Rydberg blockade on a 20-site patch of the honeycomb lattice, at detuning Δ = 2

20 atoms sit on a triangular grid of spacing 1 (dots are empty):
 .   .   .   1   .   .
   2   3   .   4   .
 5   .   6   7   .   .
   8   9   .  10  11
12   .  13  14   .  15
   .  16   .  17  18
 .   .   .  19   .   .
   .   .   .  20   .
A radius of 1.3 blockades 22 pairs: 1–4, 2–3, 2–5, 3–6, 4–7, 5–8, 6–7, 6–9, 7–10, 8–9, 8–12, 9–13, 10–11, 10–14, 11–15, 13–14, 13–16, 14–17, 15–18, 17–18, 17–19, 19–20. No such pair may be doubly excited. In units of half the Rabi frequency, H = −Σ σˣᵢ − Δk on the allowed configurations, where k counts excited atoms and Δ = 2. Bound the lowest energy E₀.

Bounds, including those on Hψ/ψ, ⟨k⟩ and the cliques' levels, are rounded outwards (lower ones down, upper ones up). Widths come from the printed bounds.

Keeping the blockade only inside the cliques {1,4}, {2,5}, {3}, {6,9}, {7,10}, {8,12}, {11,15}, {13,16}, {14,17}, {18}, {19,20} enlarges the space, which can only lower the energy. Each clique is then a superatom whose drive grows as √size, with lowest level −(2 + √(4 + 4×2))/2 > −2.733 and −(2 + √(4 + 4×1))/2 > −2.415, so E₀ ≥ −9×2.733 − 2×2.415 = −29.427.

Off-diagonal elements are ≤ 0, so E₀ ≥ min Hψ/ψ for any ψ > 0 (Barta). The N(k) configurations with k excitations leave at most F(k) atoms free to be excited. Take ψ = 1.48ᵏ. Then Hψ/ψ (last column) is lowest for an excited set that leaves the most free:
k | N | such a set | its free atoms | F | −k/1.48 − 2k − 1.48F ≥
0 | 1 | {} | {1…20} | 20 | −29.6
1 | 20 | {1} | {2,3,5…20} | 18 | −29.32
2 | 168 | {1,12} | {2,3,5,6,7,9,10,11,13…20} | 16 | −29.04
3 | 776 | {1,5,12} | {3,6,7,9,10,11,13…20} | 14 | −28.75
4 | 2166 | {1,3,5,12} | {7,9,10,11,13…20} | 12 | −28.47
5 | 3779 | {3,5,9,12,16} | {1,4,7,10,11,14,15,17,18,19,20} | 11 | −29.66
6 | 4122 | {1,3,5,9,12,16} | {7,10,11,14,15,17,18,19,20} | 9 | −29.38
7 | 2743 | {1,3,5,7,9,12,16} | {11,14,15,17,18,19,20} | 7 | −29.09
8 | 1069 | {1,3,5,7,9,11,12,16} | {14,17,18,19,20} | 5 | −28.81
9 | 237 | {1,3,5,7,9,11,12,14,16} | {18,19,20} | 3 | −28.53
10 | 31 | {1,3,5,7,9,11,12,14,16,18} | {19,20} | 2 | −29.72
11 | 2 | {1,3,5,7,9,11,12,14,16,18,19} | {} | 0 | −29.44
So this ψ gives E₀ ≥ −29.72. From above, ψ = 3.3ᵏ weights the rows by N×10.89ᵏ, mostly k = 7 (2.5%), k = 8 (10.5%), k = 9 (25.3%), k = 10 (36.0%) and k = 11 (25.3%). The unrounded weights give ⟨k⟩ ≥ 9.701, so E₀ ≤ −(2 + 2/3.3)⟨k⟩ ≤ −25.28.

Now let ψ be any function of k. Barta gives E₀ ≥ −29.05 if every ratio r(k) = ψ(k+1)/ψ(k) has F(k)r(k) ≤ 29.05 − 2k − k/r(k−1). Rounding each down:
  r(0) = 29.05/20 → 1.452
  r(1) = (29.05 − 2 − 1/1.452)/18 → 1.464
  r(2) = (29.05 − 4 − 2/1.464)/16 → 1.48
  r(3) = (29.05 − 6 − 3/1.48)/14 → 1.501
  r(4) = (29.05 − 8 − 4/1.501)/12 → 1.532
  r(5) = (29.05 − 10 − 5/1.532)/11 → 1.435
  r(6) = (29.05 − 12 − 6/1.435)/9 → 1.429
  r(7) = (29.05 − 14 − 7/1.429)/7 → 1.45
  r(8) = (29.05 − 16 − 8/1.45)/5 → 1.506
  r(9) = (29.05 − 18 − 9/1.506)/3 → 1.691
  r(10) = (29.05 − 20 − 10/1.691)/2 → 1.568
and finally 29.05 − 22 − 11/1.568 ≈ 0.035 ≥ 0. This is a tridiagonal eigenproblem with squared off-diagonals (k+1)F(k) = 20, 36, 48, 56, 60, 66, 63, 56, 45, 30, 22. Rayleigh's upper bound replaces F(k) by its mean (k+1)N(k+1)/N(k), giving 20, 2²×168/20 ≈ 33.6, 3²×776/168 ≈ 41.6, 4²×2166/776 ≈ 44.7, 5²×3779/2166 ≈ 43.6, 6²×4122/3779 ≈ 39.3, 7²×2743/4122 ≈ 32.6, 8²×1069/2743 ≈ 24.9, 9²×237/1069 ≈ 18.0, 10²×31/237 ≈ 13.1, 11²×2/31 ≈ 7.81.

Barta's and Rayleigh's bounds, each optimized separately, with parameters counted after symmetry and widths relative to the 4.9063 that driving provably gains below −22:
  ψ(k), from the two tridiagonal eigenvalues (11 parameters): [−29.0450, −25.3112], 76%
  a factor per excited atom (20 parameters, 0.1 s): [−28.1180, −26.9046], 25%
  × a function of k (30 parameters, 0.2 s): [−27.7186, −26.9047], 17%
  × a factor per free atom (46 parameters, 7 s): [−26.9358, −26.9062], 0.60%
  × pair factors at distance 2 in the blockade graph (70 parameters, 16 s): [−26.9202, −26.9062], 0.29%
  eigenvector (all 15,114 configurations): [−26.9064, −26.9063]

Eigenvectors also give E₀ ≥ −24.624 at Δ = 1.75 and −29.256 at 2.25. By concavity in Δ, the ground state's ⟨k⟩ lies between 4(26.9063 − 24.624) = 9.1292 and 4(29.256 − 26.9063) = 9.3988.